The equation of state of the Hubbard model on a chain with four-rings, pentagons and four sites per cell

Spin-½ electrons move on an infinite one-dimensional lattice with sites A, B, C and D in each cell. Each cell's bonds, with the far end's cell offset in brackets, are of four types:
  α: A–C, A–D
  β: B–C, B–D
  γ: A–A(1)
  δ: B–C(1), D–B(1)
Coordination numbers are 4 for A and B, and 3 for C and D.

  H = −Σ_bonds t T_ij + Σ_sites U d_i,

with T_ij = Σ_σ (c†_iσ c_jσ + h.c.), n_i = n_i↑ + n_i↓ and d_i = n_i↑ n_i↓. Here t = 1 and U = 4. Let e(n) be the ground-state energy per site at n electrons per site. What do bounds on it prove about the chemical potential, the charge gap at n = 5/4 and phase separation?

Bounds are rounded outwards (lower ones down, upper ones up), and the lines' intercepts down. Percentages come from the printed numbers.

Lower bounds come from Anderson's argument. In a symmetry-averaged state equivalent terms have equal means, so one cell of H − μ Σ n_i has the same mean as any cluster operator h with the same total coefficient for each type of term. That mean is at least the lowest level of h over all particle numbers, or the sum of these if several clusters share h. The equivalent sites are C ~ D. The coefficients are optimized on the sites A0 B0 D0 B1 (I) and A0 C0 D0 A1 (II), and then on A0 B0 C0 D0 A1 B1 C1 D1, there with T_ij and S_i·S_j allowed on further pairs (S_i the spin at i), in 6 s a point. Sites are named by position, so B1 is site B of cell 1. Upper bounds are from matrix-product states of bond dimension up to 56. The gap between the two is given relative to the energy that the upper bound gains over uncorrelated sites, filled at random so as to minimize just the on-site terms.

At n = 5/4, with sites numbered from 1 as listed, the coefficients on four sites, at μ = 3.24, round to
  h on I = −1.18 T_13 − 2 T_23 − 2 T_34 + 0.01 d_1 + 2 d_2 + 2 d_4 + 7.76 d_3 − 0.01 n_1 − 1.62 n_2 − 1.62 n_4 − 6.36 n_3.
  h on II = −0.82(T_12 + T_13)/2 − T_14 + 2.56 d_1 + 1.43 d_4 + 0.24(d_2 + d_3)/2 − 2.14 n_1 − 1.09 n_4 − 0.12(n_2 + n_3)/2.
With 0, 1, 2, … electrons the lowest levels are about 0.00, −7.83, −12.25, −13.55, −13.816, −13.813, −13.808, −11.43, −7.45 on I; 0.00, −2.83, −4.68, −4.86, −4.914, −4.913, −4.86, −3.98, −2.47 on II. The proved minima give e ≥ [−13.8163 − 4.9145 + 3.24 × 5]/4 ≥ −0.633. A separate certificate, not shown, has less rounded coefficients, and its own minima over all particle numbers give −0.632.

The table's other lower bounds, including all those on 8 sites, come from separate certificates that are not shown. Unless stated otherwise, what follows uses the better lower bound in each row. Each certificate holds at every density, as a line of slope μ below e(n).
n | lower bound, 4 sites | lower bound, 8 sites | upper bound | uncorrelated sites | gap | the better bound's line
1/4 | −0.880 | −0.845 | −0.731 | 0 | 16% | −0.157 − 2.753n
1/2 | −1.567 | −1.141 | −0.987 | 0 | 16% | −0.764 − 0.755n
3/4 | −1.632 | −1.188 | −0.989 | 0 | 20% | −1.368 + 0.24n
1 | −1.352 | −1.005 | −0.754 | 0 | 33% | −2.548 + 1.543n
5/4 | −0.632 | −0.324 | −0.069 | 1.000 | 24% | −4.669 + 3.476n
3/2 | 0.433 | 0.761 | 0.893 | 2.000 | 12% | −7.569 + 5.553n
7/4 | 2.120 | 2.279 | 2.331 | 3.000 | 7.8% | −9.31 + 6.622n
Exactly, e(0) = 0 and e(2) = 4.

Since e is convex, its slopes on either side of n lie between those of any chords to a lower and a higher density. The best chords give:
  n = 1/4: μ ≥ (−0.845 − 0)/0.25 ≥ −3.38 and μ ≤ (−0.987 + 0.845)/0.25 ≤ −0.56
  n = 1/2: μ ≥ (−1.141 + 0.731)/0.25 ≥ −1.64 and μ ≤ (−0.989 + 1.141)/0.25 ≤ 0.61
  n = 3/4: μ ≥ (−1.188 + 0.987)/0.25 ≥ −0.81 and μ ≤ (−0.754 + 1.188)/0.25 ≤ 1.74
  n = 1: μ ≥ (−1.005 + 0.987)/0.5 ≥ −0.04 and μ ≤ (−0.069 + 1.005)/0.25 ≤ 3.75
  n = 5/4: μ ≥ (−0.324 + 0.754)/0.25 ≥ 1.72 and μ ≤ (0.893 + 0.324)/0.25 ≤ 4.87
  n = 3/2: μ ≥ (0.761 + 0.069)/0.25 ≥ 3.32 and μ ≤ (2.331 − 0.761)/0.25 ≤ 6.28
  n = 7/4: μ ≥ (2.279 − 0.893)/0.25 ≥ 5.54 and μ ≤ (4 − 2.279)/0.25 ≤ 6.89
The charge gap at n = 5/4, the jump of the slope, is at most 4.87 − 1.72 = 3.15. Chords cannot show that it is positive.

If two densities coexist, e is linear between them. That rules out these pairs, and any that enclose them:
  0 and 1/2: mixed with weights 1/2 and 1/2, they have energy at least −0.571, but e(1/4) ≤ −0.731;
  1/4 and 1: mixed with weights 2/3 and 1/3, they have energy at least −0.899, but e(1/2) ≤ −0.987;
  1/2 and 5/4: mixed with weights 1/3 and 2/3, they have energy at least −0.597, but e(1) ≤ −0.754;
  3/4 and 3/2: mixed with weights 2/3 and 1/3, they have energy at least −0.539, but e(1) ≤ −0.754;
  5/4 and 7/4: mixed with weights 1/2 and 1/2, they have energy at least 0.977, but e(3/2) ≤ 0.893;
  3/2 and 2: mixed with weights 1/2 and 1/2, they have energy at least 2.380, but e(7/4) ≤ 2.331.

At a given μ the density minimizes e − μn. A line a + sn and a trial value Φ of e − μn then require a + (s − μ)n ≤ Φ.
  At μ = −1 the state with n = 1/2 reaches −0.487, so n ≥ (−0.487 + 0.157)/(−2.753 + 1) ≥ 0.18 and n ≤ (−0.487 + 1.368)/(0.24 + 1) ≤ 0.72.
  At μ = 1 the state with n = 1 reaches −1.754, so n ≥ (−1.754 + 0.764)/(−0.755 − 1) ≥ 0.56 and n ≤ (−1.754 + 4.669)/(3.476 − 1) ≤ 1.18.
  At μ = 3 the state with n = 5/4 reaches −3.819, so n ≥ (−3.819 + 1.368)/(0.24 − 3) ≥ 0.88 and n ≤ (−3.819 + 7.569)/(5.553 − 3) ≤ 1.47.
  At μ = 4.5 the state with n = 3/2 reaches −5.857, so n ≥ (−5.857 + 4.669)/(3.476 − 4.5) ≥ 1.16 and n ≤ (−5.857 + 7.569)/(5.553 − 4.5) ≤ 1.63.